BC₂¹⁶⁺ as a scalene triangle: a lower bound from the local energy, built term by term

An electron moves around these fixed nuclei, with positions (x, y, z) in bohr:
  1: charge 5 at (0.03, 0.24, 0)
  2: charge 6 at (−0.31, −0.06, 0)
  3: charge 6 at (0.28, −0.09, 0)
E is the ground-state energy. In atomic units, without the constant repulsion between the nuclei, H = −∇²/2 + V, where V is the sum over the nuclei of −(charge)/(distance from the nucleus). Write Δ for ∇².
A variational calculation with many Gaussians gives E ≈ −45.142 (computed). The task is to prove a lower bound without a basis set.

Terms that are alike share a coefficient, and are written as sums:
  Σ is over all the nuclei
  Σ_A is over nucleus 1
  Σ_B is over nucleus 2
  Σ_C is over nucleus 3
  Σ_K is over the pair (1, 3), 0.41 apart
  Σ_L is over the pair (1, 2), 0.45 apart
  Σ_M is over the pair (2, 3), 0.59 apart
  Σ_T is over the triple (1, 2, 3)
Inside a sum, a, b and d are the electron's distances from the first, second and third nucleus. So |∇a| = 1 and Δa = 2/a, and c = ∇a·∇b is the cosine of the angle between the directions to the two nuclei. Also r² = x² + y² + z².

The local energy of φ = exp(−S) is
  W = Hφ/φ = V + ΔS/2 − |∇S|²/2.
For any state ψ, integration by parts gives ⟨ψ|H − W|ψ⟩ = ∫|∇ψ − ψ∇φ/φ|²/2 ≥ 0, so E ≥ inf W (Barta's inequality). Here S must be finite inside the region. It may have cusps, but no kink across a surface, which would add a delta function to W. W is concave in the coefficients of S, so optimizing them is a convex problem with one constraint for each configuration, and only a few constraints are active. Adding a multiple of f to S changes W at the rate Δf/2 − ∇S·∇f. It can raise the best bound by at most its coefficient times the sum of these rates, weighted by the active constraints' Lagrange multipliers. Limits are for ε → 0⁺. Where W diverges, the constraint is that its leading coefficient is not negative, and the rates are those of that coefficient. The rates use the printed coefficients. Multipliers and optimized values are only computed. The multipliers add up to 1, apart from those where W diverges, and negligible ones are left out. “Proved” means that W ≥ the bound was verified for all configurations by interval arithmetic on boxes, with 1/r as a coordinate far away, and with each pole bounded through its coefficient. Proved bounds are rounded down, and the gaps and their percentages come from the bounds and E as printed.

Start with S = α Σ_A(a) + β Σ_B(a) + γ Σ_C(a), a product of orbitals on all the nuclei. W's poles at the nuclei must not be negative, so α ≥ 5, β ≥ 6 and γ ≥ 6. But far away all the ∇a are parallel, so |∇S|² tends to at least 289, and the best bound is only −289/2. S needs each cusp only near its own nucleus.

Each new term comes from a scan of simple ones, with additive constants sized from the variational calculation. Every candidate in turn is added, with all the coefficients roughly optimized, and one is picked by how close its bound comes to the computed E, with a penalty for a long formula. The other candidates shown are sampled afterwards, favouring those that gain, but leaving out any that beat it or nearly tie. Pairs of the candidates shown are tried too, though some may be skipped. A pair is kept only if it looks clearly better than those tried that include the term picked and have no tiny coefficient. The search also tries dropping a term that it added earlier, or changing any additive constant in it. These tries are reported only when they are adopted.

Round 1. About 320 candidates are tried for a term δf, including these:
  f = ln(0.7 Σ_A(exp(−8a)) + Σ_B(exp(−8a)) + Σ_C(exp(−8a))).
  f = Σ_K(ab/(a + b)), Δf = Σ_K(2a/(b(a + b)) + 2b/(a(a + b)) + 2c/(a + b) − 2a(2 + c)/(a + b)² − 2b(2 + c)/(a + b)² + 4ab(1 + c)/(a + b)³).
  f = Σ_L((a − b)⁴), Δf = Σ_L(8(a − b)³/a − 8(a − b)³/b + 24(1 − c)(a − b)²).
  f = ln(Σ(exp(−5a))), for which, with m for the sum, ∇m = Σ((−5 exp(−5a))∇a), Δm = Σ((25 − 10/a) exp(−5a)) and Δf = Δm/m − |∇m|²/m².
With all the coefficients optimized again:
  f | best δ | bound
  ln(0.7 Σ_A(exp(−8a)) + Σ_B(exp(−8a)) + Σ_C(exp(−8a))) | −0.63 | −50.0
  Σ_K(ab/(a + b)) | 8.2 | −86.8
  Σ_L((a − b)⁴) | −8.6 | −90.9
  ln(Σ(exp(−5a))) | −1.2 | −46.9
Keep ln(Σ(exp(−5a))), so that S = α Σ_A(a) + β Σ_B(a) + γ Σ_C(a) + δ ln(Σ(exp(−5a))).
With δ = −1.25, γ = 0.9, β = 0.7 and α = 0.3, E ≥ −47 is proved, which leaves a gap of 1.9 to the computed E.
At the optimum, the active constraints are:
  (1) (0.04, 0.03, 0.16), 0.26 from nucleus 1: multiplier 0.48
  (2) (0.33, 0.08, 0), 0.18 from nucleus 3: multiplier 0.35
  (3) (−0.38, −0.05, 0), 0.071 from nucleus 2: multiplier 0.13
  (4) (0.37, −0.05, 0), 0.098 from nucleus 3: multiplier 0.04

Round 2. About 300 candidates are tried for a term ηf, including these:
  f = Σ_L(1/(0.05 + ab)), Δf = Σ_L(−2a/(b(0.05 + ab)²) − 2b/(a(0.05 + ab)²) − 2c/(0.05 + ab)² + 2a²/(0.05 + ab)³ + 2b²/(0.05 + ab)³ + 4abc/(0.05 + ab)³).
  f = Σ_M(b/(0.5 + a)), Δf = Σ_M(2/(b(0.5 + a)) − 2b/(a(0.5 + a)²) − 2c/(0.5 + a)² + 2b/(0.5 + a)³).
  f = y/(0.2 + r²)², Δf = 24r²y/(0.2 + r²)⁴ − 20y/(0.2 + r²)³.
  f = x²y²/(0.02 + r²)³, Δf = 2x²/(0.02 + r²)³ + 2y²/(0.02 + r²)³ − 66x²y²/(0.02 + r²)⁴ + 48r²x²y²/(0.02 + r²)⁵.
  f = Σ_L((a − b)²/(a + b)²), Δf = Σ_L(4(a − b)/(a(a + b)²) − 4(a − b)/(b(a + b)²) + 4(1 − c)/(a + b)² − 4(a − b)²/(a(a + b)³) − 4(a − b)²/(b(a + b)³) + 12(1 + c)(a − b)²/(a + b)⁴).
  f = ln(Σ_A(exp(−8a)) + 1.5 Σ_B(exp(−8a)) + Σ_C(exp(−8a))).
  f = Σ_T(ln(a + b + d)).
With all the coefficients optimized again:
  f | rates at (1), (2), (3), (4) | weighted sum | best η | bound
  Σ_L(1/(0.05 + ab)) | 38, 40, 6.5, 53 | 35 | no gain (meaning under about 1% of what is left to gain)
  Σ_M(b/(0.5 + a)) | 1.6, 0.73, −23, 2.2 | −1.9 | −0.23 | −46.67
  y/(0.2 + r²)² | −0.66, −37, −12, −22 | −16 | −0.0074 | −46.88
  x²y²/(0.02 + r²)³ | 19, 6.6, 32, 39 | 17 | 0.0017 | −46.94
  Σ_L((a − b)²/(a + b)²) | 4.9, −0.85, −12, 0.033 | 0.50 | no gain
  ln(Σ_A(exp(−8a)) + 1.5 Σ_B(exp(−8a)) + Σ_C(exp(−8a))) | 15, 8.4, −47, −17 | 3.4 | 0.19 | −46.61
  Σ_T(ln(a + b + d)) | 1.8, −3.5, −6.2, −6.8 | −1.4 | −0.14 | −46.82
Keep ln(Σ_A(exp(−8a)) + 1.5 Σ_B(exp(−8a)) + Σ_C(exp(−8a))), so that S = α Σ_A(a) + β Σ_B(a) + γ Σ_C(a) + δ ln(Σ(exp(−5a))) + η ln(Σ_A(exp(−8a)) + 1.5 Σ_B(exp(−8a)) + Σ_C(exp(−8a))).
With η = 0.19, δ = −1.66, γ = 0.6, β = 0.43 and α = 0.3, E ≥ −46.64 is proved, which leaves a gap of 1.5.
At the optimum, the active constraints are:
  (1) (0.01, 0.05, 0.17), 0.26 from nucleus 1: multiplier 0.35
  (2) (0.356, 0.004, 0.001), 0.12 from nucleus 3: multiplier 0.3
  (3) (−0.15, −0.01, 0.16), 0.23 from nucleus 2: multiplier 0.14
  (4) (−0.34, 0.07, 0), 0.13 from nucleus 2: multiplier 0.13
  (5) (−0.38, −0.01, 0), 0.086 from nucleus 2: multiplier 0.08

Round 3. About 290 candidates are tried for a term ζf, including these:
  f = ln(Σ(1/(0.5 + a)⁴)), for which, with m for the sum, ∇m = Σ((−4/(0.5 + a)⁵)∇a), Δm = Σ(20/(0.5 + a)⁶ − 8/(a(0.5 + a)⁵)) and Δf = Δm/m − |∇m|²/m².
  f = Σ_A(ln(0.5 + a)), Δf = Σ_A(2/(a(0.5 + a)) − 1/(0.5 + a)²).
  f = Σ_K(a/(0.05 + b)), Δf = Σ_K(2/(a(0.05 + b)) − 2a/(b(0.05 + b)²) − 2c/(0.05 + b)² + 2a/(0.05 + b)³).
  f = Σ_L(ln(0.05 + ab)), Δf = Σ_L(2a/(b(0.05 + ab)) + 2b/(a(0.05 + ab)) + 2c/(0.05 + ab) − a²/(0.05 + ab)² − b²/(0.05 + ab)² − 2abc/(0.05 + ab)²).
  f = Σ_L(ln(a + b)), Δf = Σ_L(2/(a(a + b)) + 2/(b(a + b)) − 2(1 + c)/(a + b)²).
  f = Σ_K((a − b)⁴), Δf = Σ_K(8(a − b)³/a − 8(a − b)³/b + 24(1 − c)(a − b)²).
  f = z²/(0.05 + r²), Δf = 2/(0.05 + r²) − 14z²/(0.05 + r²)² + 8r²z²/(0.05 + r²)³.
With all the coefficients optimized again:
  f | rates at (1), (2), (3), (4), (5) | weighted sum | best ζ | bound
  ln(Σ(1/(0.5 + a)⁴)) | 7.9, −0.071, 6.0, 0.053, −16 | 2.3 | 0.11 | −46.44
  Σ_A(ln(0.5 + a)) | −0.52, −0.76, −0.51, 0.39, −2.8 | −0.65 | −0.83 | −46.17
  Σ_K(a/(0.05 + b)) | 3.2, 50, 0.43, 3.8, 1.9 | 17 | 0.0012 | −46.59
  Σ_L(ln(0.05 + ab)) | −1.8, −8.6, −0.81, 0.0081, 9.0 | −2.6 | −0.025 | −46.57
  Σ_L(ln(a + b)) | 0.026, −5.9, 0.86, 2.8, −0.54 | −1.3 | −0.059 | −46.56
  Σ_K((a − b)⁴) | 0.095, 0.71, 0.083, −0.068, 0.0025 | 0.25 | 0.16 | −46.58
  z²/(0.05 + r²) | −24, 5.7, −13, 5.9, 5.1 | −7.3 | −0.0086 | −46.55
Keep Σ_A(ln(0.5 + a)), so that S = α Σ_A(a) + β Σ_B(a) + γ Σ_C(a) + δ ln(Σ(exp(−5a))) + η ln(Σ_A(exp(−8a)) + 1.5 Σ_B(exp(−8a)) + Σ_C(exp(−8a))) + ζ Σ_A(ln(0.5 + a)).
With ζ = −0.8, η = 0.2, δ = −1.7, γ = 0.58, β = 0.43 and α = 1.18, E ≥ −46.22 is proved, which leaves a gap of 1.1.
At the optimum, the active constraints are:
  (1) (−0.165, −0.012, 0.164), 0.22 from nucleus 2: multiplier 0.31
  (2) (0.02, 0.06, 0.07), 0.19 from nucleus 1: multiplier 0.28
  (3) (0.39, −0.01, 0), 0.14 from nucleus 3: multiplier 0.26
  (4) (−0.43, −0.06, 0), 0.12 from nucleus 2: multiplier 0.15
  (5) (0.03 + ε, 0.24, 0), on nucleus 1: εW → α − 4.07δ − 7.43η + 2ζ − 5 (to three digits), multiplier 0.31

Round 4. About 280 candidates are tried for a term κf, including these:
  f = ln(0.1 Σ_A(exp(−3a)) + Σ_B(exp(−3a)) + Σ_C(exp(−3a))).
  f = Σ_L(1/(0.02 + ab)), Δf = Σ_L(−2a/(b(0.02 + ab)²) − 2b/(a(0.02 + ab)²) − 2c/(0.02 + ab)² + 2a²/(0.02 + ab)³ + 2b²/(0.02 + ab)³ + 4abc/(0.02 + ab)³).
  f = ln(Σ_A(exp(−5a)) + 0.2 Σ_B(exp(−5a)) + Σ_C(exp(−5a))).
  f = Σ_L(ab/(0.05 + a + b)), Δf = Σ_L(2a/(b(0.05 + a + b)) + 2b/(a(0.05 + a + b)) + 2c/(0.05 + a + b) − 2a(2 + c)/(0.05 + a + b)² − 2b(2 + c)/(0.05 + a + b)² + 4ab(1 + c)/(0.05 + a + b)³).
  f = Σ_M((a − b)²/(a + b)²), Δf = Σ_M(4(a − b)/(a(a + b)²) − 4(a − b)/(b(a + b)²) + 4(1 − c)/(a + b)² − 4(a − b)²/(a(a + b)³) − 4(a − b)²/(b(a + b)³) + 12(1 + c)(a − b)²/(a + b)⁴).
  f = Σ_L(ln(0.02 + (a − b)²)), Δf = Σ_L(4(a − b)/(a(0.02 + (a − b)²)) − 4(a − b)/(b(0.02 + (a − b)²)) + 4(1 − c)/(0.02 + (a − b)²) + 8(a − b)²(c − 1)/(0.02 + (a − b)²)²).
With all the coefficients optimized again:
  f | rates at (1), (2), (3), (4), (5) | weighted sum | best κ | bound
  ln(0.1 Σ_A(exp(−3a)) + Σ_B(exp(−3a)) + Σ_C(exp(−3a))) | −0.39, −5.4, 2.2, 2.7, −0.46 | −0.80 | −0.21 | −46.06
  Σ_L(1/(0.02 + ab)) | 110, −12, 61, 630, −1100 | −200 | no gain
  ln(Σ_A(exp(−5a)) + 0.2 Σ_B(exp(−5a)) + Σ_C(exp(−5a))) | 4.6, −6.8, 3.0, 14, −4.4 | 1.0 | 0.068 | −46.12
  Σ_L(ab/(0.05 + a + b)) | −0.40, 0.61, −1.7, −0.64, 0.90 | −0.21 | no gain
  Σ_M((a − b)²/(a + b)²) | 4.5, 7.1, 3.8, 4.9, 0 | 5.1 | 0.044 | −45.97
  Σ_L(ln(0.02 + (a − b)²)) | −6.6, −7.4, −24, −25, −4.0 | −15 | −0.0012 | −46.15
Keep Σ_M((a − b)²/(a + b)²), so that S = α Σ_A(a) + β Σ_B(a) + γ Σ_C(a) + δ ln(Σ(exp(−5a))) + η ln(Σ_A(exp(−8a)) + 1.5 Σ_B(exp(−8a)) + Σ_C(exp(−8a))) + ζ Σ_A(ln(0.5 + a)) + κ Σ_M((a − b)²/(a + b)²).
With κ = 0.044, ζ = −0.9, η = 0.17, δ = −1.662, γ = 0.58, β = 0.437 and α = 1.31, E ≥ −46 is proved, which leaves a gap of 0.86.
At the optimum, the active constraints are:
  (1) (−0.15, −0.02, 0.21), 0.27 from nucleus 2: multiplier 0.5
  (2) (0.02, 0.06, 0.14), 0.23 from nucleus 1: multiplier 0.24
  (3) (0.38, 0, 0), 0.13 from nucleus 3: multiplier 0.23
  (4) (−0.43, −0.07, 0), 0.12 from nucleus 2: multiplier 0.03
  (5) (0.03 + ε, 0.24, 0), on nucleus 1: εW → α − 4.07δ − 7.43η + 2ζ − 5 (to three digits), multiplier 0.67
  (6) (ε − 0.31, −0.06, 0), on nucleus 2: εW → β − 4.33δ − 7.82η − 6.77κ − 6 (to three digits), multiplier 0.65

Round 5. About 280 candidates are tried for a term νf, including these:
  f = z²/(0.05 + r²).
  f = Σ_M(ab/(a + b)), Δf = Σ_M(2a/(b(a + b)) + 2b/(a(a + b)) + 2c/(a + b) − 2a(2 + c)/(a + b)² − 2b(2 + c)/(a + b)² + 4ab(1 + c)/(a + b)³).
  f = Σ_M(1/(a² + b²)), Δf = Σ_M(−12/(a² + b²)² + 8a²/(a² + b²)³ + 8b²/(a² + b²)³ + 16abc/(a² + b²)³).
  f = Σ_A(ln(0.02 + a²)), Δf = Σ_A(6/(0.02 + a²) − 4a²/(0.02 + a²)²).
  f = ln(Σ_A(exp(−8a)) + Σ_B(exp(−8a)) + 1.5 Σ_C(exp(−8a))).
  f = ln(Σ(1/(0.1 + a)²)), for which, with m for the sum, ∇m = Σ((−2/(0.1 + a)³)∇a), Δm = Σ(6/(0.1 + a)⁴ − 4/(a(0.1 + a)³)) and Δf = Δm/m − |∇m|²/m².
  f = y²/(0.2 + r²)², Δf = 2/(0.2 + r²)² − 28y²/(0.2 + r²)³ + 24r²y²/(0.2 + r²)⁴.
With all the coefficients optimized again:
  f | rates at (1), (2), (3), (4), (5), (6) | weighted sum | best ν | bound
  z²/(0.05 + r²) | −17, −19, 5.1, 4.2, 0, 0 | −12 | −0.0065 | −45.94
  Σ_M(ab/(a + b)) | −0.83, −0.19, −0.26, −0.64, 0, 1.0 | 0.11 | 0.56 | −45.93
  Σ_M(1/(a² + b²)) | 21, −29, 41, 47, 0, 0 | 14 | 0.0025 | −45.95
  Σ_A(ln(0.02 + a²)) | −9.9, 2.1, −9.7, −21, 0, 0 | −7.3 | −0.0091 | −45.93
  ln(Σ_A(exp(−8a)) + Σ_B(exp(−8a)) + 1.5 Σ_C(exp(−8a))) | 19.2, 10.3, −1.47, 1.08, −7.40, −7.69 | 1.8 | 0.010 | −45.96
  ln(Σ(1/(0.1 + a)²)) | 13, 8.9, 17, 22, −19, −19 | −12 | −0.0074 | −45.92
  y²/(0.2 + r²)² | 13, 18, 8.4, 6.0, 0, 0 | 13 | 0.011 | −45.87
Keep y²/(0.2 + r²)², so that S = α Σ_A(a) + β Σ_B(a) + γ Σ_C(a) + δ ln(Σ(exp(−5a))) + η ln(Σ_A(exp(−8a)) + 1.5 Σ_B(exp(−8a)) + Σ_C(exp(−8a))) + ζ Σ_A(ln(0.5 + a)) + κ Σ_M((a − b)²/(a + b)²) + νy²/(0.2 + r²)².
With ν = 0.01, κ = 0.04, ζ = −0.9, η = 0.18, δ = −1.68, γ = 0.55, β = 0.41 and α = 1.31, E ≥ −45.9 is proved, which leaves a gap of 0.76.
At the optimum, the active constraints are:
  (1) (0.03, 0.08, 0.12), 0.20 from nucleus 1: multiplier 0.32
  (2) (0.347, 0.03, 0), 0.14 from nucleus 3: multiplier 0.28
  (3) (0.23, −0.31, 0), 0.23 from nucleus 3: multiplier 0.25
  (4) (−0.29, 0.11, 0), 0.17 from nucleus 2: multiplier 0.15
  (5) (ε − 0.31, −0.06, 0), on nucleus 2: εW → β − 4.33δ − 7.82η − 6.77κ − 6 (to three digits), multiplier 0.59
  (6) (0.03 + ε, 0.24, 0), on nucleus 1: εW → α − 4.07δ − 7.43η + 2ζ − 5 (to three digits), multiplier 0.23

Round 6. About 270 candidates are tried for a term τf, including these:
  f = Σ_M(b/(0.5 + a)).
  f = Σ_L(ab/(a + b)), Δf = Σ_L(2a/(b(a + b)) + 2b/(a(a + b)) + 2c/(a + b) − 2a(2 + c)/(a + b)² − 2b(2 + c)/(a + b)² + 4ab(1 + c)/(a + b)³).
  f = Σ_M(1/(a + b)), Δf = Σ_M(−2/(a(a + b)²) − 2/(b(a + b)²) + 4(1 + c)/(a + b)³).
  f = Σ_M(ab/(0.5 + a + b)), Δf = Σ_M(2a/(b(0.5 + a + b)) + 2b/(a(0.5 + a + b)) + 2c/(0.5 + a + b) − 2a(2 + c)/(0.5 + a + b)² − 2b(2 + c)/(0.5 + a + b)² + 4ab(1 + c)/(0.5 + a + b)³).
  f = Σ_K(ab/(a + b)).
  f = xy/√(0.2 + r²), Δf = 3r²xy/((0.2 + r²)²√(0.2 + r²)) − 7xy/((0.2 + r²)√(0.2 + r²)).
With all the coefficients optimized again:
  f | rates at (1), (2), (3), (4), (5), (6) | weighted sum | best τ | bound
  Σ_M(b/(0.5 + a)) | 2.2, 1.4, −2.1, −4.7, −2.4, 0 | −1.6 | −0.13 | −45.80
  Σ_L(ab/(a + b)) | 0.17, −0.52, −1.9, −0.34, 1.0, 1.0 | 0.20 | 0.044 | −45.86
  Σ_M(1/(a + b)) | −4.3, 10, 11, 5.5, −2.9, 0 | 3.3 | 0.067 | −45.72
  Σ_M(ab/(0.5 + a + b)) | 0.29, 0.34, −1.4, 0.41, 0.54, 0 | 0.22 | 0.80 | −45.75
  Σ_K(ab/(a + b)) | −0.072, −0.36, −2.1, 0.27, 0, 1.0 | −0.38 | −0.042 | −45.85
  xy/√(0.2 + r²) | 0.040, −2.6, 3.3, 3.1, 0, 0 | 0.57 | 0.027 | −45.86
Keep Σ_M(1/(a + b)), so that S = α Σ_A(a) + β Σ_B(a) + γ Σ_C(a) + δ ln(Σ(exp(−5a))) + η ln(Σ_A(exp(−8a)) + 1.5 Σ_B(exp(−8a)) + Σ_C(exp(−8a))) + ζ Σ_A(ln(0.5 + a)) + κ Σ_M((a − b)²/(a + b)²) + νy²/(0.2 + r²)² + τ Σ_M(1/(a + b)).
With τ = 0.07, ν = 0.027, κ = 0.03, ζ = −0.76, η = 0.16, δ = −1.63, γ = 0.72, β = 0.603 and α = 1.09, E ≥ −45.75 is proved, which leaves a gap of 0.61.

In all, S = 1.09 Σ_A(a) + 0.603 Σ_B(a) + 0.72 Σ_C(a) − 1.63 ln(Σ(exp(−5a))) + 0.16 ln(Σ_A(exp(−8a)) + 1.5 Σ_B(exp(−8a)) + Σ_C(exp(−8a))) − 0.76 Σ_A(ln(0.5 + a)) + 0.03 Σ_M((a − b)²/(a + b)²) + 0.027y²/(0.2 + r²)² + 0.07 Σ_M(1/(a + b))
gives E ≥ −45.75. The gap is 1.3% of the binding energy, −E.